Choosing moments to bound the energy of a wheel with 8 spokes in the Hubbard model

The nine sites have one orbital each, and the 16 bonds are 1–2–…–9, 1–8, 1–9, 2–9, 3–9, 4–9, 5–9, 6–9 and 7–9. The Hamiltonian is H = −t Σ hᵢⱼ + U Σ nᵢ↑nᵢ↓, where hᵢⱼ = Σσ (c†ᵢσ cⱼσ + h.c.) hops along a bond. Here t = 1 and U = 8, so energies are in units of t.

E₀ is the lowest energy of this finite lattice model with 11 electrons. Which of 11 families of constraints raise a lower bound on it most cheaply?

Bounds are rounded outwards (lower ones down, upper ones up, after a tiny safety margin that can shift even round values), and in the table of candidates, shares between 1.5% and 2% are rounded down. Unless stated otherwise, gaps and percentages come from the printed numbers.

The one-electron levels are −4, −1.414 (twice), 0 (twice), 1.414 (twice) and 2 (twice), so 11 free electrons leave an open shell, with one in the two orbitals at 1.414, at a total of −12.24. With the interaction, the best determinant found, with Sᶻ = 3/2, gives E₀ ≤ 10.113, and a Lanczos vector of spin 1/2 over 10,584 determinants gives E₀ ≤ 8.901. Their difference, 1.212, serves as the correlation energy.

A ground state chosen with total Sᶻ = ½ makes the matrix ⟨A†B⟩ positive semidefinite for A, B in any list of operators, and has ⟨A†(Σnᵢ − 11)⟩ = ⟨A†(Sᶻ − ½)⟩ = 0, so the least ⟨H⟩ under these conditions is a lower bound. The first list has 1, cᵢσ, nᵢ, nᵢ↑nᵢ↓, cᵢ↑cᵢ↓, the spins Sᵢ and their adjoints. Averaging over the 16 permutations of the sites that preserve H leaves 59 unknown moments, and the bound is 3.999. No state has the optimal moments found. They make site 9 empty, single and double with probabilities p₀ = 0.000, p₁ = 1.000 and p₂ = 0.000, for which Cauchy–Schwarz limits √(⟨h₁₉⟩² + ⟨h₂₉⟩² + ⟨h₃₉⟩² + ⟨h₄₉⟩² + ⟨h₅₉⟩² + ⟨h₆₉⟩² + ⟨h₇₉⟩² + ⟨h₈₉⟩²) to √(8p₁)(√p₀ + √p₂) = 0.00, yet they have √(0.586² + 0.586² + 0.586² + 0.586² + 0.586² + 0.586² + 0.586² + 0.586²) = 1.66.

At site 1 the equations of motion are
  [c₁↑, H] = −c₂↑ − c₈↑ − c₉↑ + 8n₁↓c₁↑,
  [n₁↓c₁↑, H] = 8n₁↓c₁↑ − (n₁↓c₂↑ − S⁻₁c₂↓ + c†₂↓c₁↑c₁↓) − (n₁↓c₈↑ − S⁻₁c₈↓ + c†₈↓c₁↑c₁↓) − (n₁↓c₉↑ − S⁻₁c₉↓ + c†₉↓c₁↑c₁↓).
They suggest some of these 11 candidates, each taken together with adjoints, spin-rotated images and i ↔ j:
- Hubbard operators: nᵢ↓cᵢ↑ on the 9 sites
- bond hops: c†ᵢσ cⱼσ′ on the 16 bonds
- bond pairs: cᵢσ cⱼσ′ on the 16 bonds
- spin-dressed electrons: Sᶻᵢcⱼ↑ + S⁻ᵢcⱼ↓ on the 16 bonds
- pair-dressed holes: c†ⱼ↓cᵢ↑cᵢ↓ on the 16 bonds
- spin-3/2 operators: S⁺ᵢcⱼ↓ on the 16 bonds
- assisted hops: Σσ (nᵢ,−σ − ½)c†ᵢσ cⱼσ on the 16 bonds
- distant spin dressings: Sᶻᵢcₖ↑ + S⁻ᵢcₖ↓ on the 20 pairs i, k two bonds apart
- distant charge dressings: nᵢcₖ↑ on the 20 pairs i, k two bonds apart
- two-site density matrices: ρ ⪰ 0 on the 16 bonds
- three-site density matrices: ρ ⪰ 0 on the 36 connected triples

Each round tries every candidate left. The table gives the share of the remaining gap that it closes, and in brackets the moments that it adds. Of those that close at least 2% and a third of the round's largest share, the best per added moment is kept. A row ends when its family is kept. We stop after six rounds. Figures for sets whose bounds aren't printed use unrounded values.

candidate | round 1 | round 2 | round 3 | round 4 | round 5 | round 6
Hubbard operators | 59% (22)
bond hops | 57% (154) | 10% (148) | 1% (148) | 1% (119) | 1% (101) | 1% (82)
bond pairs | 19% (84) | 0% (78) | 0% (78) | 0% (65) | 0% (65) | 1% (42)
spin-dressed electrons | 0% (121) | 59% (138) | 49% (138)
pair-dressed holes | 20% (105) | 1% (129) | 1.5% (129) | 5% (198) | 6% (285)
spin-3/2 operators | 0% (188) | 0.2% (206) | 0.1% (206) | 3% (208) | 3% (239) | 3% (289)
assisted hops | 26% (140) | 18% (127) | 1% (127) | 0% (121) | <0.1% (109) | 0.1% (90)
distant spin dressings | 0% (162) | 23% (180) | 8% (180) | 25% (304)
distant charge dressings | <0.1% (138) | 4% (150) | 2% (150) | 1% (279) | 1.6% (336) | 2% (429)
two-site density matrices | 22% (10) | 21% (0)
three-site density matrices | 59% (502) | 30% (480) | 12% (480) | 6% (398) | 6% (370) | 5% (297)

round | added | moments | largest block | seconds for the kept set | E₀ ≥ | gap/correlation energy
1 | Hubbard operators | 81 | 8 | 0.07 | 6.880 | 167%
2 | two-site density matrices | 81 | 8 | 0.06 | 7.296 | 132%
3 | spin-dressed electrons | 219 | 14 | 0.2 | 8.080 | 68%
4 | distant spin dressings | 523 | 24 | 1.4 | 8.287 | 51%
5 | pair-dressed holes | 808 | 32 | 3.3 | 8.324 | 48%
6 | three-site density matrices | 1105 | 32 | 4.8 | 8.351 | 45%

The spin-dressed electrons work together with the Hubbard operators: they raise the bound by under 0.001 in round 1, but by 1.200 in round 2. Once the Hubbard operators are in, the gain from three-site density matrices falls from 2.875 to 0.611. Leaving one family out of the final set multiplies its gap by 2.2 (Hubbard operators), 1.00 (two-site density matrices), 2.2 (spin-dressed electrons), 1.33 (distant spin dressings), 1.05 (pair-dressed holes) and 1.05 (three-site density matrices).

Here are some uncertified moments of the optima found, beside the symmetry-averaged trial state's. Spin correlations are left out where the energy needn't fix them yet.

moment | round 1 | round 2 | round 6 | trial state
⟨n₁⟩ | 1.225 | 1.223 | 1.224 | 1.221
⟨n₉⟩ | 1.198 | 1.217 | 1.204 | 1.233
⟨n₁↑n₁↓⟩ | 0.235 | 0.242 | 0.239 | 0.243
⟨n₉↑n₉↓⟩ | 0.198 | 0.226 | 0.245 | 0.257
⟨h₁₂⟩ | 0.778 | 0.789 | 0.674 | 0.726
⟨h₁₉⟩ | 0.443 | 0.464 | 0.443 | 0.361
⟨S₁·S₂⟩ | – | – | −0.137 | −0.190
⟨S₁·S₉⟩ | – | – | −0.042 | −0.013

The mean occupations per one-electron orbital, each rounded on its own, are:

level | round 1 | round 2 | round 6 | trial state
−4.000 | 1.997 | 1.985 | 1.904 | 1.891
−1.414 | 1.990 | 1.912 | 1.831 | 1.787
0.000 | 1.378 | 1.612 | 1.575 | 1.631
1.414 | 0.586 | 0.520 | 0.600 | 0.528
2.000 | 0.548 | 0.463 | 0.542 | 0.607

With the multipliers checked in interval arithmetic, the families kept give 8.351 ≤ E₀ ≤ 8.901. For other values of U, here is the bracket with the first list and Hubbard operators, and the share of it that one more family closes.

U | −8 | −2 | 1 | 2 | 4 | 16
E₀ ≤ | −45.722 | −19.541 | −8.944 | −5.881 | −0.417 | 25.745
E₀ ≥ | −47.594 | −20.171 | −9.174 | −6.498 | −1.708 | 23.234
bond hops | 4% | 10% | 9% | 12% | 12% | 5%
bond pairs | 0% | 0% | 0% | 0% | 0% | 0%
spin-dressed electrons | 10% | 26% | 52% | 53% | 55% | 62%
pair-dressed holes | 14% | 10% | 7% | 5% | 2% | 0.4%
spin-3/2 operators | 0.2% | 0.4% | 2% | 1% | 1% | 0.1%
assisted hops | 0% | 0% | 0% | 0% | 2% | 34%
distant spin dressings | 4% | 7% | 35% | 21% | 16% | 18%
distant charge dressings | 8% | 11% | 16% | 12% | 6% | 3%
two-site density matrices | 9% | 2% | 0% | 0% | 3% | 34%
three-site density matrices | 43% | 21% | 9% | 8% | 14% | 43%